Energy bounds for the spin-½ Heisenberg chain with Thue–Morse bonds

An infinite chain has spins Sₙ of length ½ (ħ = 1). A bond of type A adds Sₙ·Sₙ₊₁ to H, and one of type B adds 0.75 Sₙ·Sₙ₊₁. The letters are those of the infinite word that A → AB, B → BA generates. Bound the ground-state energy per site, e.

Bounds are rounded outwards (lower ones down, upper ones up). Gaps come from the printed bounds.

The word begins ABBABAABBAABABBABAABABBA. The letter counts transform by [[1, 1], [1, 1]], with leading eigenvalue 2, so A and B have frequencies 1/2 and 1/2. Counting longer words in the substituted ones gives theirs likewise. Share each term equally among the windows of three spins that hold it. H is the sum of the windows' operators, so e is at least the mean of their lowest levels.

bonds | frequency | operator | lowest level
AA | 1/6 | 0.5 S₁·S₂ + 0.5 S₂·S₃ | −0.5
AB | 1/3 | 0.5 S₁·S₂ + 0.375 S₂·S₃ | −(7 + 2√13)/32 ≈ −0.4441
BA | 1/3 | 0.375 S₁·S₂ + 0.5 S₂·S₃ | −(7 + 2√13)/32 ≈ −0.4441
BB | 1/6 | 0.375 S₁·S₂ + 0.375 S₂·S₃ | −0.375

So e ≥ −0.4419.

On five spins equal shares give −0.4256. Shares may depend on the word, if they still add up along the chain. These optimized and rounded ones do better:

bonds | frequency | operator | lowest level
AABA | 1/12 | 0.15 S₁·S₂ + 0.3 S₂·S₃ + 0.2 S₃·S₄ + 0.1 S₄·S₅ | −0.3528
AABB | 1/12 | 0.15 S₁·S₂ + 0.3 S₂·S₃ + 0.3 S₃·S₄ + 0.15 S₄·S₅ | −(6 + 3√13)/40 ≈ −0.4204
ABAA | 1/12 | 0.1 S₁·S₂ + 0.15 S₂·S₃ + 0.3 S₃·S₄ + 0.15 S₄·S₅ | −0.3361
ABAB | 1/12 | 0.1 S₁·S₂ + 0.2 S₂·S₃ + 0.4 S₃·S₄ + 0.15 S₄·S₅ | −0.4120
ABBA | 1/6 | 0.1 S₁·S₂ + 0.1 S₂·S₃ + 0.1 S₃·S₄ + 0.1 S₄·S₅ | −0.1928
BAAB | 1/6 | 0.2 S₁·S₂ + 0.45 S₂·S₃ + 0.45 S₃·S₄ + 0.2 S₄·S₅ | −0.6076
BABA | 1/12 | 0.15 S₁·S₂ + 0.4 S₂·S₃ + 0.25 S₃·S₄ + 0.1 S₄·S₅ | −0.4278
BABB | 1/12 | 0.15 S₁·S₂ + 0.4 S₂·S₃ + 0.35 S₃·S₄ + 0.15 S₄·S₅ | −0.4928
BBAA | 1/12 | 0.15 S₁·S₂ + 0.3 S₂·S₃ + 0.3 S₃·S₄ + 0.15 S₄·S₅ | −(6 + 3√13)/40 ≈ −0.4204
BBAB | 1/12 | 0.15 S₁·S₂ + 0.35 S₂·S₃ + 0.4 S₃·S₄ + 0.15 S₄·S₅ | −0.4928

So e ≥ −0.4130.

From above, cut the chain into blocks in symmetrized ground states, so that cut bonds average to zero. For example, open blocks have ground energies −0.750 for A, −0.563 for B, −1.448 for AAB, −1.563 for ABA, −1.385 for ABB and −1.286 for BAB. Optimized cuts give e ≤ −0.328 for blocks of up to 2 spins, −0.355 for 4, −0.370 for 6, −0.373 for 8, −0.378 for 10, −0.380 for 12 and −0.382 for 14. With up to six, the main blocks are BABAA (44% of the spins), ABBAA (31%) and BAABA (12%). After 10 substitutions A and B become blocks of 1024 and 1024 spins that tile the chain with the frequencies of A and B. On them, matrix-product states of bond dimension 16 have energies of at most −399.74 and −399.80, so the mean energy over the mean length gives e ≤ −0.390.

In the optimized lower bounds below, each window may pass to the next any operator on their common spins, which can beat the shares printed above. A gap is the distance to −0.390, as a fraction of |e| ≈ 0.390.

spins | words | equal shares | gap | optimized | gap | time
3 | 4 | −0.4419 | 13% | −0.4419 | 13% | 0.06 s
4 | 6 | −0.474 | 22% | −0.440 | 13% | 0.1 s
5 | 10 | −0.4256 | 9.1% | −0.412 | 5.6% | 0.4 s
6 | 12 | −0.439 | 13% | −0.412 | 5.6% | 0.5 s
7 | 16 | −0.418 | 7.2% | −0.402 | 3.1% | 1 s
8 | 20 | −0.425 | 9.0% | −0.402 | 3.1% | 9 s

Hence −0.402 ≤ e ≤ −0.390. The lower bound comes from the optimized windows of seven spins in this table, by a separate certificate that is not printed.